Three electrons on a ring with a barrier

Three electrons (ħ = m = 1) move in the continuum on a ring of circumference 10, with −5 ≤ x ≤ 5, in the potential v(x) = 0.5χ[−0.5, 0.5], where χ is 1 on its interval and 0 elsewhere. They have the softened Coulomb repulsion w(r) = 0.5/√(r² + 0.0625) along the chord r = (10/π)|sin(πΔx/10)|. E is the lowest doublet without flux. What does a flux Φ of half a quantum do?

Bounds, including those on w and one-electron levels, are rounded outwards (lower ones down, upper ones up). Gaps come from the printed numbers.

The lowest one-electron levels are:
Φ | orbital | free wavenumber | energy to first order in v | certified at least
0 | 1 | 0 | 0 + 0.050 | 0.028
0 | 2, 3 | ±(1/5)π | 0.197 + 0.050 ± 0.047 | 0.200, 0.286
0 | 4, 5 | ±(2/5)π | 0.790 + 0.050 ± 0.038 | 0.800, 0.884
½ | 1, 2 | ±(1/10)π | 0.049 + 0.050 ± 0.049 | 0.050, 0.119
½ | 3, 4 | ±(3/10)π | 0.444 + 0.050 ± 0.043 | 0.450, 0.539
Dropping w gives E ≥ 2 × 0.028 + 0.200 = 0.256, and w ≥ w(10/π) ≥ 0.156 for each of three pairs raises that to 0.724.

A preliminary trial state gives E ≤ 1.12. Bazley's inequality w ≥ P[P(w + c)⁻¹P]⁻¹P − c holds for any projection P and shift c > 0. If P keeps the orbital products with energy under the cutoff 1.12 + 3c, all others stay at or above 1.12, and a finite matrix gives the bound. Projected singly, the pairs in the orbitals (1,1,2), even or odd under exchange, would trade means for harmonic means:
pair | number | ⟨w⟩ | 1/⟨1/(w + 0.2)⟩ − 0.2
(1,1) even | 1 | 0.428 | 0.293
(1,2) odd | 1.5 | 0.398 − 0.201 ≈ 0.197 | 0.189
(1,2) even | 0.5 | 0.398 + 0.201 ≈ 0.599 | 0.414
First order is about 0.256 + 0.428 + 1.5 × 0.197 + 0.5 × 0.599 ≈ 1.279. The cutoff 1.72 keeps 29 doublets and gives 1.080. The best trial state's main configurations in the first eight orbitals have these uncertified weights.
orbitals | energy | in that matrix's lowest state | in the best trial state
(1,1,2) | 2 × 0.028 + 0.200 = 0.256 | 0.8770 | 0.8167
(2,3,3) | 0.200 + 2 × 0.286 = 0.772 | 0.0453 | 0.0677
(1,2,3) | 0.028 + 0.200 + 0.286 = 0.514 | 0.0422 | 0.0490
(1,2,5) | 0.028 + 0.200 + 0.884 = 1.112 | 0.0143 | 0.0238
(1,3,4) | 0.028 + 0.286 + 0.800 = 1.114 | 0.0141 | 0.0228
(1,1,4) | 2 × 0.028 + 0.800 = 0.856 | 0.0049 | 0.0069
(2,4,4) | 0.200 + 2 × 0.800 = 1.800 | left out | 0.0034
all others | – | 0.0022 | 0.0097

Rayleigh–Ritz gives upper bounds, and gaps are relative to w's effect, 0.859.
c | cutoff | states | lower | upper | gap | time
0.2 | 1.72 | 29 | 1.080 | 1.136 | 6.5% | 30 ms
0.7 | 3.22 | 82 | 1.103 | 1.119 | 1.9% | 30 ms
2 | 7.12 | 292 | 1.1119 | 1.1158 | 0.45% | 70 ms
5 | 16.12 | 1000 | 1.11430 | 1.11506 | 0.088% | 0.55 s
At the fixed cutoff 7.12, c = 0.1 gives 1.1046, c = 1 gives 1.1100, c = 2 gives 1.1119 and c = 2.2 gives only the omitted states' 7.12 − 3 × 2.2 = 0.52. Altogether 1.11430 ≤ E ≤ 1.11506.

The same method encloses the other states.
state | bound without w | main orbitals and weight | lower | upper | minus E
lowest quartet at Φ = 0 | 0.514 | (1,2,3), 99% | 1.163198 | 1.163225 | [0.048138, 0.048925]
lowest doublet at Φ = ½ | 0.219 | (1,1,2), 81% | 1.07627 | 1.07700 | [−0.03879, −0.03730]
lowest quartet at Φ = ½ | 0.619 | (1,2,3), 99% | 1.265135 | 1.265160 | [0.150075, 0.150860]
The flux lowers the ground state by between 0.03730 and 0.03879. The ground state is a doublet at both fluxes.

Other repulsions give:
w | ground state at Φ = 0 | at Φ = ½ | shift
0.05/√(r² + 0.0625) | doublet [0.35725, 0.35737] | doublet [0.32028, 0.32040] | [−0.03709, −0.03685]
0.125/√(r² + 0.0625) | doublet [0.49963, 0.50015] | doublet [0.46288, 0.46340] | [−0.03727, −0.03623]
0.25/√(r² + 0.0625) | doublet [0.7195, 0.7209] | doublet [0.6827, 0.6841] | [−0.0382, −0.0354]
0.75/√(r² + 0.0625) | doublet [1.4703, 1.4722] | doublet [1.4310, 1.4328] | [−0.0412, −0.0375]